Closed-form bounds for a benzenoid C₃₄H₂₀ hydrocarbon of eight rings in the Hubbard model

The molecule is C₃₄H₂₀, with the SMILES c1ccc2cc3cc4c(ccc5cc6ccc7c8ccccc8ccc7c6cc54)cc3cc2c1. Its 34 carbons, numbered in that order, have one π orbital each, and the 41 bonds are 1–2–…–29, 30–31–32–33–34, 1–34, 4–33, 6–31, 8–29, 9–30, 12–29, 14–27, 17–26 and 18–23. The Hamiltonian is H = −t Σ hᵢⱼ + U Σ nᵢ↑nᵢ↓, where hᵢⱼ = Σσ (c†ᵢσ cⱼσ + h.c.) hops along a bond. Here t = 1 and U = 2.4, so energies are in units of t.

We bracket E₀, the lowest energy of this finite lattice model with 34 π electrons, from the bond graph and its spectrum. Working figures are rounded, while bounds come from interval arithmetic.

Bounds are rounded outwards (lower ones down, upper ones up), and working figures to the nearest. Gaps and percentages come from the printed bounds.

The graph is bipartite, with the 17 atoms 1, 3, 5, 7, 9, 11, 13, 15, 17, 19, 21, 23, 25, 27, 29, 31 and 33 on one sublattice and 17 on the other, so by Lieb's theorem the ground state has spin 0. Its adjacency matrix A has no zero eigenvalues, and the eigenvalues are ±x, where y = x² solves y¹⁷ − 41y¹⁶ + 758y¹⁵ − … − 1225 = 0. So x = 2.5618, 2.4539, 2.2958, 2.0826, 1.8419, 1.5976, 1.5510, 1.4527, 1.3657, 1.2740, 1.1857, 1.0567, 0.9265, 0.8124, 0.7069, 0.4555 and 0.3324. Dropping the repulsion gives E₀ ≥ −2Σx ≥ −47.907.

At half filling the repulsion equals 1.2Σ(nᵢ − 1)². Shared equally among each atom's bonds, it leaves 41 dimers, whose lowest states are singlets at w/2 − √(w²/4 + 4), with w the mean of 2.4/degree over the two ends.

degrees | bonds | w | energy ≥
2 and 2 | 9 | 6/5 | −1.4881
2 and 3 | 22 | 1 | −1.5616
3 and 3 | 10 | 4/5 | −1.6397

These add up to −64.1451, worse than dropping the repulsion. Give each atom all of its repulsion and half of each hop. Its d neighbours act as one orbital with hopping √d/2, so that star's lowest energy is 0.6 − √(0.36 + d). With 20 of degree 2 and 14 of degree 3, E₀ ≥ −20×0.9363 − 14×1.2331 = −35.9894.

Langer and Mattis's bound splits H − 20.4 by spin, into two copies of Tσ + 0.6Σsᵢ(nᵢσ − ½), where Tσ is one spin's hopping and sᵢ = 2nᵢ,−σ − 1 = ±1 is conserved. With s the diagonal matrix of those signs, each is at least −½tr√(A² + 0.36 − 0.6(As + sA)). Changing sign on one sublattice reverses only the last term, so by concavity it can be dropped:
E₀ ≥ 20.4 − tr√(A² + 0.36) ≈ 20.4 − 2(2.6311 + 2.5262 + 2.3729 + 2.1673 + 1.9372 + 1.7066 + 1.6630 + 1.5717 + 1.4917 + 1.4082 + 1.3289 + 1.2152 + 1.1038 + 1.0099 + 0.9272 + 0.7533 + 0.6859) = −32.6002, and the certified bound is E₀ ≥ −32.601.

For upper bounds, let the two spins fill the negative levels of −A with opposite staggered potentials ±Δ. At Δ = 0.4, with ω = √(x² + Δ²), each eigenvalue ±x contributes −x²/ω to the hopping energy and Δ/ω to the total staggered moment.

x | eigenvalues | ω | x²/ω | Δ/ω
2.5618 | 2 | 2.593 | 2.531 | 0.154
2.4539 | 2 | 2.486 | 2.422 | 0.161
2.2958 | 2 | 2.330 | 2.262 | 0.172
2.0826 | 2 | 2.121 | 2.045 | 0.189
1.8419 | 2 | 1.885 | 1.800 | 0.212
1.5976 | 2 | 1.647 | 1.550 | 0.243
1.5510 | 2 | 1.602 | 1.502 | 0.250
1.4527 | 2 | 1.507 | 1.400 | 0.265
1.3657 | 2 | 1.423 | 1.311 | 0.281
1.2740 | 2 | 1.335 | 1.216 | 0.300
1.1857 | 2 | 1.251 | 1.124 | 0.320
1.0567 | 2 | 1.130 | 0.988 | 0.354
0.9265 | 2 | 1.009 | 0.851 | 0.396
0.8124 | 2 | 0.906 | 0.728 | 0.442
0.7069 | 2 | 0.812 | 0.615 | 0.493
0.4555 | 2 | 0.606 | 0.342 | 0.660
0.3324 | 2 | 0.520 | 0.212 | 0.769

The hopping energy is −45.798, and the moment per atom is m = 0.3330. Each atom's double occupancy is (1 − mᵢ²)/4, and uneven moments only lower the total, so this spin-density wave's repulsion is at most 20.4(1 − m²) ≈ 18.138, and E₀ ≤ −27.659. A self-consistent unrestricted determinant reaches −27.728, with |n↑ − n↓| = 0.48 (32), 0.47 (5, 30), 0.45 (7), 0.44 (13), 0.41 (11), 0.40 (10, 28), 0.39 (34), 0.38 (3, 15), 0.37 (24), 0.36 (16), 0.34 (1, 2, 25), 0.33 (22), 0.32 (19), 0.30 (8), 0.29 (20, 21), 0.28 (6, 9, 29, 31), 0.27 (4, 12, 17, 27, 33), 0.26 (26), 0.25 (14), 0.23 (18) and 0.22 (23) on the atoms in brackets.

The free determinant Φ can also be mixed with Σ(nᵢ↑ − ½)(nᵢ↓ − ½)Φ. Φ's bond orders pᵢⱼ = (sign A)ᵢⱼ run from 0.438 on 8–29 to 0.789 on 10–11. Before rounding, they have Σp⁴ = 5.6580 over all pairs and Σp³ = 8.7687 over bonds. By Wick's theorem the new state has norm² v = (34 + 2×5.6580)/16 = 2.8323, and lies (47.9062 + 2×8.7687)/(4v) = 5.7765 above Φ. This two-state mixture has about −27.5062 + 2.88825 − √(2.88825² + 5.76v), and gives E₀ ≤ −29.583.

With the two-state mixture, −32.601 ≤ E₀ ≤ −29.583, a gap of 10% of that state's binding energy from separate atoms. Redoing the closed-form constructions at other U, with Δ retuned (to 0, the free determinant, for U ≤ 2), gives:

U | E₀ ≥ | ≤ spin-density wave | ≤ two-state mixture | gap to the best of these
0.5 | −43.911 | −43.656 | −43.776 | 0.31%
1 | −40.396 | −39.406 | −39.860 | 1.3%
2 | −34.566 | −30.906 | −32.453 | 6.5%
4 | −26.303 | −18.761 | −18.343 | 40%
8 | −17.145 | −10.003 | 9.213 | 71%
16 | −9.689 | −5.092 | 63.901 | 90%